Hydrogen in a spherical cavity: hypervirial bounds

In atomic units, H = −½∇² − 1/r acts in the 3D continuum region r < 8, with ψ = 0 at r = 8. Use moments of the density to locate E, the second level with ℓ = 1, and its force on the wall at r = R = 8, meaning −∂E/∂R at fixed potential. Levels are counted within that sector.

Bounds, including intermediate ones, are rounded outwards (lower ones down, upper ones up). Gaps come from the printed numbers.

With r = 8x and e = 128E, u = r × (radial function) obeys −u″ + Qu = eu, where Q = 2/x² − 16/x. Let ∫u² dx = 1 and w = u′(1)². For g(0) = 0, the commutator with g∂ + ∂g gives ⟨Dg⟩ = g(1)w, where Dg = ½g‴ + 2(e − Q)g′ − Q′g. So
  g = x: w = 2e + 16⟨1/x⟩
  g = x²: w = 4e⟨x⟩ − 4⟨1/x⟩ + 48
  g = x³: w = 6e⟨x²⟩ − 5 + 80⟨x⟩
  g = x⁴: w = 8e⟨x³⟩ + 112⟨x²⟩
  g = x⁵: w = 10e⟨x⁴⟩ + 14⟨x²⟩ + 144⟨x³⟩
  g = x⁶: w = 12e⟨x⁵⟩ + 40⟨x³⟩ + 176⟨x⁴⟩
  g = x⁷: w = 14e⟨x⁶⟩ + 81⟨x⁴⟩ + 208⟨x⁵⟩
  g = x⁸: w = 16e⟨x⁷⟩ + 140⟨x⁵⟩ + 240⟨x⁶⟩
If Dg > 0 inside and g(1) ≤ 0, the two sides have opposite signs, so no level has that e. Dg is linear in e, so checking two energies excludes all between. The windows below are placed knowing the levels, from local-energy bounds.

g = x + 3x² − 276x³ + 1526x⁴ − 3388x⁵ + 3725x⁶ − 2036x⁷ + 445x⁸ has g(1) = 0 and
  x·Dg = e(2x + 12x² − 1656x³ + 12208x⁴ − 33880x⁵ + 44700x⁶ − 28504x⁷ + 7120x⁸) + 4 + 1524x − 22080x² + 123480x³ − 338872x⁴ + 490684x⁵ − 361188x⁶ + 106800x⁷.
At e = −5 that is 4 + 1514x − 22140x² + 131760x³ − 399912x⁴ + 660084x⁵ − 584688x⁶ + 249320x⁷ − 35600x⁸, which stays above 0.51 on 0 < x < 1, coming closest near x = 0.54.
At e = 2 that is 4 + 1528x − 22056x² + 120168x³ − 314456x⁴ + 422924x⁵ − 271788x⁶ + 49792x⁷ + 14240x⁸, which stays above 2.7 on 0 < x < 1, coming closest near x = 0.80.
This excludes −5 ≤ e ≤ 2.

g = x + 3x² − 161x³ + 864x⁴ − 1937x⁵ + 2166x⁶ − 1199x⁷ + 263x⁸ has g(1) = 0 and
  x·Dg = e(2x + 12x² − 966x³ + 6912x⁴ − 19370x⁵ + 25992x⁶ − 16786x⁷ + 4208x⁸) + 4 + 949x − 12880x² + 69650x³ − 192288x⁴ + 284097x⁵ − 212572x⁶ + 63120x⁷.
At e = 5 that is 4 + 959x − 12820x² + 64820x³ − 157728x⁴ + 187247x⁵ − 82612x⁶ − 20810x⁷ + 21040x⁸, which stays above 0.52 on 0 < x < 1, coming closest near x = 0.59.
At e = 7 that is 4 + 963x − 12796x² + 62888x³ − 143904x⁴ + 148507x⁵ − 30628x⁶ − 54382x⁷ + 29456x⁸, which stays above 0.042 on 0 < x < 1, coming closest near x = 0.63.
This excludes 5 ≤ e ≤ 7.

Local-energy bounds show that the second level is the only one between e = 7 and 47, with the next Δ ≈ 54.5 higher. For each degree of g, linear programs extend chains of excluded windows inwards from those two values until the steps become small, each aimed part of the way to the known level and checked exactly. On what is left, any g with g(1) = 1 puts w between the extremes of Dg.
degree | new windows | e ≥ | e ≤ | gap/Δ | w ≥ | w ≤ | seconds
4 | 0 | 7 | 47 | 0.73 | – | – | 0.05
6 | 0 | 7 | 47 | 0.73 | – | – | 0.07
8 | 1 | 8 | 47 | 0.72 | – | – | 0.1
10 | 5 | 18 | 47 | 0.53 | – | – | 0.2
12 | 23 | 20.07 | 20.27 | 0.0037 | 81.23 | 81.63 | 0.9
14 | 10 | 20.129 | 20.173 | 8.1e-4 | 81.346 | 81.435 | 0.6
16 | 8 | 20.136 | 20.162 | 4.8e-4 | 81.360 | 81.414 | 0.6
The best of these give 0.15731 ≤ E ≤ 0.15752, and the force w/(2R³) = w/1024 lies between 0.079453 and 0.079506.

The eigenfunction has e ≈ 20.14, ⟨1/x⟩ ≈ 2.568, ⟨x⟩ ≈ 0.5417 and ⟨x²⟩ ≈ 0.3561 (uncertified), so the first relation reads w ≈ 40.28 + 41.09 ≈ 81.4.